Stability against breakup of charges (+1, +3, −1, −1, −2) of masses (10, 5, 1, 1, 1) in a plane

Five point charges move in a continuous plane, with H = Σ pᵢ²/2mᵢ + Σᵢ<ⱼ qᵢqⱼ/rᵢⱼ and ħ = 1. Particles 1 to 5 have charges +1, +3, −1, −1, −2 and masses 10, 5, 1, 1, 1. E is the bottom of the spectrum, at zero total momentum, with identical particles symmetric in space. Labels such as 13 name groups of particles. Is there a bound state, and by how much?

All bounds are rounded outwards (lower ones down, upper ones up), with T and the required −V rounded up. Percentages come from the printed numbers and, except the first trial function's, are rounded down.

By the HVZ theorem the continuum starts at the lowest breakup into two fragments. A trial energy proves binding only against lower bounds on those. A fragment with no attraction counts as 0, and a pair with attraction −g/r and ν = 1/mᵢ + 1/mⱼ has −2g²/ν. Triples are bounded below by a verified local energy (Barta) or by their pairs, and quadruples by a splitting into triples. Upper bounds come from Gaussians or from their own breakups. Rounded outwards:
13, 14: g = 1, ν = 1.1, energy [−1.819, −1.818]
15: g = 2, ν = 1.1, energy [−7.273, −7.272]
23, 24: g = 3, ν = 1.2, energy −15
25: g = 6, ν = 1.2, energy −60
123, 124: [−15.025, −15.000], not shown to be below its pair 23
125: [−60.102, −60.000], not shown to be below its pair 25
134: [−2.043, −2.029], at least 11% below its pair 13
135, 145: [−7.286, −7.272], not shown to be below its pair 15
234: [−24.651, −24.591], at least 63% below its pair 23
235, 245: [−62.841, −62.636], at least 4.3% below its pair 25
1234: [−24.749, −24.591]
1235, 1245: [−64.598, −62.913]
1345: [−7.286, −7.272]
2345: [−63.968, −63.058]

The breakups, up to symmetry, are:
fragments | their charges | energy
235 + 14 | 0, 0 | [−64.660, −64.454]
2345 + 1 | −1, +1 | [−63.968, −63.058]
1235 + 4 | +1, −1 | [−64.598, −62.913]
134 + 25 | −1, +1 | [−62.043, −62.029]
125 + 34 | +2, −2 | [−60.102, −60.000]
234 + 15 | +1, −1 | [−31.924, −31.863]
1234 + 5 | +2, −2 | [−24.749, −24.591]
135 + 24 | −2, +2 | [−22.286, −22.272]
123 + 45 | +3, −3 | [−15.025, −15.000]
1345 + 2 | −3, +3 | [−7.286, −7.272]
345 + 12 | −4, +4 | 0
The threshold is in [−64.660, −64.454].

A first trial function is exp(−Σ aᵢⱼrᵢⱼ²), with a₁₃ = a₁₄ = 0.57, a₁₅ = 0.13, a₂₃ = a₂₄ = 0.52, a₂₅ = 39 and the rest zero. Its kinetic energy is Σaν ≈ (2 × 0.57 × 1.1 + 0.13 × 1.1 + 2 × 0.52 × 1.2 + 39 × 1.2) ≈ 49.4. Each ⟨1/r⟩ is √(2π/Ω), where Ω is the pair's resistance in a network of conductances aᵢⱼ: Ω₁₂ = 1.485, Ω₁₃ = Ω₁₄ = 1.255, Ω₁₅ = 1.501, Ω₂₃ = Ω₂₄ = 1.324, Ω₂₅ = 0.02557, Ω₃₄ = 1.835, Ω₃₅ = Ω₄₅ = 1.344. The potential energy is 3 × 2.057 − 2 × 2.238 − 2 × 2.046 − 6 × 2.178 − 6 × 15.68 + 1.850 + 4 × 2.162 ≈ −99.0. The total, about −49.6, is 23% short of −64.660.

Sums of such Gaussians, symmetrized and with every aᵢⱼ locally optimized as a random search adds terms, under a growing cap on their widths, give in ball arithmetic the upper bounds U. Margins are relative, and rounded down.
Gaussians | U | margin below −64.660 | below −64.454 (no proof) | seconds
1 | −50.0 | −22.7% | −22.5% | 0.02
4 | −62.9 | −2.73% | −2.42% | 0.2
12 | −64.7 | 0.0618% | 0.381% | 0.7
35 | −65.476 | 1.26% | 1.58% | 1.7
100 | −65.637 | 1.51% | 1.83% | 4.7
300 | −65.666 | 1.55% | 1.88% | 26

U first passes −64.660 with 12 Gaussians. The system is bound, by at least 1.00. A separate splitting of H into triples gives E ≥ −70.70, so the binding energy is at most 6.25.

In the last trial state (⟨1/r⟩ is rounded so as to raise the energy, and ⟨r⟩ is uncertified):
pairs | qᵢqⱼ | ⟨1/r⟩ | ⟨r⟩ | ⟨r⟩ of the pair alone
12 | +3 | 2.8224 | 0.491 | –
13, 14 | −1 | 3.5892 | 0.517 | 0.550
15 | −2 | 3.1227 | 0.495 | 0.275
23, 24 | −3 | 4.6474 | 0.471 | 0.200
25 | −6 | 19.401 | 0.105 | 0.100
34 | +1 | 2.4493 | 0.673 | –
35, 45 | +2 | 3.8666 | 0.487 | –
Its potential energy is thus V ≤ −131.33, and its kinetic energy is found to be T ≤ 3.8552/m₁ + 53.488/m₂ + 3.5568/m₃ + 3.5568/m₄ + 47.470/m₅. For other masses the same state, best dilated, gives E ≤ −V²/(4T). That proves binding if it's below each breakup whose fragments don't have opposite charges, since a 1/r tail binds any that do. For a fragment of three or more, lighter particles keep the lower bound, and ones f times as heavy at worst multiply it by f. For example:
change | T | E ≤ | those breakups ≥ | verdict
m₂ × 0.8 | 68.342 | −63.09 | −64.66 (13 + 245) | undecided
m₂ × 1.25 | 63.528 | −67.87 | −80.37 (13 + 245) | undecided
m₃ × 0.8 | 66.556 | −64.78 | −64.66 (14 + 235) | bound
m₃ × 1.25 | 64.956 | −66.38 | −80.37 (14 + 235) | undecided
m₅ × 0.8 | 77.535 | −55.61 | −64.66 (13 + 245) | undecided
m₅ × 1.25 | 56.173 | −76.76 | −80.37 (13 + 245) | undecided
m₃ and m₄ × 0.8 | 67.446 | −63.93 | −64.33 (13 + 245) | undecided
m₃ and m₄ × 1.25 | 64.244 | −67.11 | −80.78 (13 + 245) | undecided
At the original masses it's enough that −V ≥ 130.33 > √(4 × 65.667 × 64.660). The repulsions add up to at most 26.39 and can only raise thresholds, so they could all be 3.7% stronger.